Kerr modes with hopping on the complete bipartite graph of 2 + 3 sites

The a are boson annihilation operators, with no limit on the numbers n = a†a. Enclose the lowest eigenvalue E₀ of
  (a) H = 6a₁†a₁ + 6a₂†a₂ − 4a₃†a₃ − 4a₄†a₄ − 4a₅†a₅ + 3a₁†²a₁² + 3a₂†²a₂² + a₃†²a₃² + a₄†²a₄² + a₅†²a₅² − (12a₁ + 12a₂ + 6a₃ + 6a₄ + 6a₅ + 2a₃†a₁ + 2a₄†a₁ + 2a₅†a₁ + 2a₃†a₂ + 2a₄†a₂ + 2a₅†a₂ + h.c.)
  (b) H = a₁†a₁ − 4a₂†a₂ + a₃†a₃ + a₄†a₄ + 3a₁†²a₁² + a₂†²a₂² + 3a₃†²a₃² + a₄†²a₄² + a₅†²a₅² − (2a₁ + 2a₂ + 2a₃ + 2a₄ + 2a₅ + a₃†a₁ + a₄†a₁ + a₅†a₁ + a₃†a₂ + 6a₄†a₂ + a₅†a₂ + h.c.)
  (c) H = 2a₁†a₁ + 2a₂†a₂ + a₃†a₃ + a₄†a₄ + 6a₅†a₅ + a₁†²a₁² + a₂†²a₂² + a₃†²a₃² + a₄†²a₄² + 3a₅†²a₅² − (6a₁ + 6a₂ + 6a₃ + 6a₄ + 2a₅ + a₃†a₁ + a₄†a₁ + 3a₅†a₁ + a₃†a₂ + a₄†a₂ + 3a₅†a₂ + h.c.)

(a) With |A|² = A†A, put each term that changes the n's into a square:
  (1/3)|3a₁ − 2a₃|² = 3a₁†a₁ + (4/3)a₃†a₃ − (2a₃†a₁ + h.c.)
  (1/3)|3a₁ − 2a₄|² = 3a₁†a₁ + (4/3)a₄†a₄ − (2a₄†a₁ + h.c.)
  (1/3)|3a₁ − 2a₅|² = 3a₁†a₁ + (4/3)a₅†a₅ − (2a₅†a₁ + h.c.)
  (1/3)|3a₂ − 2a₃|² = 3a₂†a₂ + (4/3)a₃†a₃ − (2a₃†a₂ + h.c.)
  (1/3)|3a₂ − 2a₄|² = 3a₂†a₂ + (4/3)a₄†a₄ − (2a₄†a₂ + h.c.)
  (1/3)|3a₂ − 2a₅|² = 3a₂†a₂ + (4/3)a₅†a₅ − (2a₅†a₂ + h.c.)
  2|−3 + 2a₁|² = 18 + 8a₁†a₁ − (12a₁ + h.c.)
  2|−3 + 2a₂|² = 18 + 8a₂†a₂ − (12a₂ + h.c.)
  3|−2 + a₃|² = 12 + 3a₃†a₃ − (6a₃ + h.c.)
  3|−2 + a₄|² = 12 + 3a₄†a₄ − (6a₄ + h.c.)
  3|−2 + a₅|² = 12 + 3a₅†a₅ − (6a₅ + h.c.)
Since a†²a² = n(n − 1), what is left is −72 and a function of each whole number n:
  3n₁(n₁ − 1) − 11n₁ ≥ −16, at n₁ = 2
  3n₂(n₂ − 1) − 11n₂ ≥ −16, at n₂ = 2
  n₃(n₃ − 1) − (29/3)n₃ ≥ −85/3, at n₃ = 5
  n₄(n₄ − 1) − (29/3)n₄ ≥ −85/3, at n₄ = 5
  n₅(n₅ − 1) − (29/3)n₅ ≥ −85/3, at n₅ = 5
The squares are nonnegative, so adding all this gives E₀ ≥ −189.

For an upper bound, take coherent states with α = (1.4, 1.4, 2.2, 2.2, 2.2), which replace each a and a† by its α. Then ⟨H⟩ = 6·1.96 + 6·1.96 − 4·4.84 − 4·4.84 − 4·4.84 + 3·3.8416 + 3·3.8416 + 23.4256 + 23.4256 + 23.4256 − 24·1.4 − 24·1.4 − 12·2.2 − 12·2.2 − 12·2.2 − 4·3.08 − 4·3.08 − 4·3.08 − 4·3.08 − 4·3.08 − 4·3.08 = −161.5536.

Hence −189 ≤ E₀ ≤ −161.5536, a gap of 17% of the trial energy's depth below the vacuum (at 0).

(b) Take
  |a₁ − a₃|² = a₁†a₁ + a₃†a₃ − (a₃†a₁ + h.c.)
  (1/2)|2a₁ − a₄|² = 2a₁†a₁ + (1/2)a₄†a₄ − (a₄†a₁ + h.c.)
  (1/6)|3a₁ − 2a₅|² = (3/2)a₁†a₁ + (2/3)a₅†a₅ − (a₅†a₁ + h.c.)
  (1/2)|a₂ − 2a₃|² = (1/2)a₂†a₂ + 2a₃†a₃ − (a₃†a₂ + h.c.)
  (3/10)|4a₂ − 5a₄|² = (24/5)a₂†a₂ + (15/2)a₄†a₄ − (6a₄†a₂ + h.c.)
  (1/2)|a₂ − 2a₅|² = (1/2)a₂†a₂ + 2a₅†a₅ − (a₅†a₂ + h.c.)
  2|−1 + a₁|² = 2 + 2a₁†a₁ − (2a₁ + h.c.)
  (1/5)|−5 + 2a₂|² = 5 + (4/5)a₂†a₂ − (2a₂ + h.c.)
  2|−1 + a₃|² = 2 + 2a₃†a₃ − (2a₃ + h.c.)
  |−2 + a₄|² = 4 + a₄†a₄ − (2a₄ + h.c.)
  (1/3)|−3 + 2a₅|² = 3 + (4/3)a₅†a₅ − (2a₅ + h.c.)
What is left is −16 and
  3n₁(n₁ − 1) − (11/2)n₁ ≥ −11/2, at n₁ = 1
  n₂(n₂ − 1) − (53/5)n₂ ≥ −168/5, at n₂ = 6
  3n₃(n₃ − 1) − 4n₃ ≥ −4, at n₃ = 1
  n₄(n₄ − 1) − 8n₄ ≥ −20, at n₄ = 4
  n₅(n₅ − 1) − 4n₅ ≥ −6, at n₅ = 2
So E₀ ≥ −851/10 = −85.1.

For an upper bound, take coherent states with α = (1, 2.4, 1, 2, 1.4). Then ⟨H⟩ = 1 − 4·5.76 + 1 + 4 + 3 + 33.1776 + 3 + 16 + 3.8416 − 4 − 4·2.4 − 4 − 4·2 − 4·1.4 − 2 − 2·2 − 2·1.4 − 2·2.4 − 12·4.8 − 2·3.36 = −67.1408.

Hence −85.1 ≤ E₀ ≤ −67.1408, a gap of 27% of the trial energy's depth below the vacuum (at 0).

(c) Take
  |a₁ − a₃|² = a₁†a₁ + a₃†a₃ − (a₃†a₁ + h.c.)
  |a₁ − a₄|² = a₁†a₁ + a₄†a₄ − (a₄†a₁ + h.c.)
  (1/2)|2a₁ − 3a₅|² = 2a₁†a₁ + (9/2)a₅†a₅ − (3a₅†a₁ + h.c.)
  |a₂ − a₃|² = a₂†a₂ + a₃†a₃ − (a₃†a₂ + h.c.)
  |a₂ − a₄|² = a₂†a₂ + a₄†a₄ − (a₄†a₂ + h.c.)
  (1/2)|2a₂ − 3a₅|² = 2a₂†a₂ + (9/2)a₅†a₅ − (3a₅†a₂ + h.c.)
  (2/5)|−5 + 3a₁|² = 10 + (18/5)a₁†a₁ − (6a₁ + h.c.)
  (2/5)|−5 + 3a₂|² = 10 + (18/5)a₂†a₂ − (6a₂ + h.c.)
  (2/5)|−5 + 3a₃|² = 10 + (18/5)a₃†a₃ − (6a₃ + h.c.)
  (2/5)|−5 + 3a₄|² = 10 + (18/5)a₄†a₄ − (6a₄ + h.c.)
  2|−1 + a₅|² = 2 + 2a₅†a₅ − (2a₅ + h.c.)
What is left is −42 and
  n₁(n₁ − 1) − (28/5)n₁ ≥ −54/5, at n₁ = 3
  n₂(n₂ − 1) − (28/5)n₂ ≥ −54/5, at n₂ = 3
  n₃(n₃ − 1) − (23/5)n₃ ≥ −39/5, at n₃ = 3
  n₄(n₄ − 1) − (23/5)n₄ ≥ −39/5, at n₄ = 3
  3n₅(n₅ − 1) − 5n₅ ≥ −5, at n₅ = 1
So E₀ ≥ −421/5 = −84.2.

For an upper bound, take coherent states with α = (1.5, 1.5, 1.5, 1.5, 1). Then ⟨H⟩ = 2·2.25 + 2·2.25 + 2.25 + 2.25 + 6 + 5.0625 + 5.0625 + 5.0625 + 5.0625 + 3 − 12·1.5 − 12·1.5 − 12·1.5 − 12·1.5 − 4 − 2·2.25 − 2·2.25 − 6·1.5 − 2·2.25 − 2·2.25 − 6·1.5 = −69.25.

Hence −84.2 ≤ E₀ ≤ −69.25, a gap of 22% of the trial energy's depth below the vacuum (at 0).